Contact forces on a line: energy bounds for AAABC with masses 4 : 6 : 1

Particles on a continuous line, at zero total momentum, have H = Σpᵢ²/2mᵢ − Σgᵢⱼ δ(xᵢ − xⱼ), with ħ = 1, masses m_A = 4, m_B = 6 and m_C = 1, and couplings g_AA = 0, g_AB = 1, g_AC = 2 and g_BC = −1. Like particles are bosons. Bound the bottom E of the spectrum of AAABC, and test its stability.

Bounds given as decimals are rounded outwards (lower ones down, upper ones up), and decimal values of ε down. Percentages come from the printed numbers.

Pairs. If the kinetic energy is shared out as Σaᵢⱼpᵢⱼ², with pᵢⱼ conjugate to xᵢ − xⱼ, each attractive pair contributes at least −g²/4a. With μ the reduced mass, the naive a = 1/(8μ) drops the pairs' overall motion, and Hall and Post's a = (mᵢ + mⱼ)/(2μΣm) does not. Their optimized version also mixes spectators' momenta into each pᵢⱼ (particles are numbered alphabetically). Percentages are gaps to the best upper bound, relative to its size.
The attractive pairs AB and AC get a = (5/96, 5/32) and E ≥ 3 × (−24/5) + 3 × (−32/5) = −168/5 (232%), or a = (25/228, 25/152) and E ≥ 3 × (−57/25) + 3 × (−152/25) = −627/25 (148%). With p₁₄ = (p₁ − p₄)/2 − (69/386)(p₂ + p₃) − (5/386)p₅ and p₁₅ = (p₁ − p₅)/2 + (49/622)(p₂ + p₃) + (113/622)p₄, the shares can be a = (0.1373, 0.3479), rounded down, and E ≥ −14.09 (39%).

Orderings. Cut space into the orderings of the particles, and split each contact's g into shares y and y′ for the two orderings that meet there. In one ordering, give the particles numbers u that step up by y from left to right. Completing the squares |∂ᵢΨ + 2mᵢuᵢΨ|², with Σmu shifted to 0, absorbs those shares and leaves the energy ε = −2[Σmu² − (Σmu)²/Σm], so E ≥ min ε. One choice is y = g/2. Another is Barta's, 2mᵢuᵢ = −∂ᵢ ln ψ for ψ = exp(−Σκᵢⱼ|xᵢ − xⱼ|) with κ = μg, and then ε is ψ's local energy. Mirror images are counted together.
Here κ = 0 (AA), 12/5 (AB), 8/5 (AC) and −6/7 (BC).
ordering | ε for y = g/2 | 2mu from ψ | its ε
AAABC | −39/19 | −4, −4, −4, 282/35, 138/35 | −19.19
AAACB | −63/19 | −4, −4, −4, 198/35, 222/35 | −25.36
AABAC | −199/19 | −4, −4, 114/35, 4/5, 138/35 | −12.74
AABCA | −111/19 | −4, −4, 114/35, 26/35, 4 | −179/25
AACAB | −919/19 | −4, −4, 86/35, −4/5, 222/35 | −10.46
AACBA | −119/19 | −4, −4, 86/35, 54/35, 4 | −9.22
ABAAC | −175/19 | −4, −54/35, 4/5, 4/5, 138/35 | −10.14
ABACA | −847/19 | −4, −54/35, 4/5, 26/35, 4 | −4.56
ACAAB | −631/19 | −4, −26/35, −4/5, −4/5, 222/35 | −5.79
BAAAC | −87/19 | −222/35, 4/5, 4/5, 4/5, 138/35 | −11.37
Halving is limited by AACAB, where u = (0, 0, 1, 2, 5/2) and E ≥ −2[109/2 − 24²/19] = −919/19 (378%). Barta's choice is limited by AAACB, and gives E ≥ −25.36 (151%).

Best shares. Maximizing min ε, with y + y′ ≥ g at each contact, is a convex problem, whose solution is rounded here. The last column compares its multipliers with the orderings' probabilities in the best one-term trial state, each rounded so that they add up to 1.
ordering | y | ε | probability
AAABC | 0, 0, 0.92, 0.82 | −10.67 | 0.083 / 0.067
AAACB | 0, 0, 2.3, −1.82 | −10.53 | 0.089 / 0.039
AABAC | 0, 0.66, 0.08, 1.45 | −10.47 | 0.137 / 0.130
AABCA | 0, 0.79, 0, 0.55 | −10.62 | 0.076 / 0.098
AACAB | 0, 1.14, −0.3, 0.33 | −10.71 | 0.069 / 0.066
AACBA | 0, 1.56, −1, 0.67 | −10.55 | 0.081 / 0.086
ABAAC | 0.46, 0.34, 0, 1.66 | −10.67 | 0.159 / 0.166
ABACA | 0.57, 0.21, 0.44, 0.34 | −10.59 | 0.089 / 0.124
ACAAB | 0.09, 0.86, 0, 0.43 | −10.47 | 0.080 / 0.096
BAAAC | 0.54, 0, 0, 1.91 | −10.61 | 0.137 / 0.128
So E ≥ −10.71, and with six decimals in y, E ≥ −10.59 (4.6%, 0.1 s).

Upper bounds. The state exp(−Σ c × gap between neighbours) is continuous if each rate c depends only on the two groups that the gap separates, and an ordering then has weight Π1/c, as does its mirror image.
Barta's ψ has c = 4 (A|AABC), 222/35 (B|AAAC), 138/35 (C|AAAB), 8 (AA|ABC), 194/35 (AB|AAC), 166/35 (AC|AAB) and 12 (BC|AAA), and the weighted mean of its unrounded ε gives E ≤ −9.63. Rates (4.8, 6.2, 3.6, 8.3, 6.5, 5.7, 11) give −10.01, and a sum of six such terms gives −10.12 (10 s).

Result. The same method bounds the fragments, whose energies are the break-up thresholds. For the whole cluster, −10.59 ≤ E ≤ −10.12. The thresholds obey E(AAAC) ≥ −6.88, E(AABC) ≥ −5.94, E(AAC) + E(AB) ≥ −5.20 and E(AAB) + E(AC) ≥ −4.11, and the rest are no lower than the last, so AAABC is stable by at least 3.2.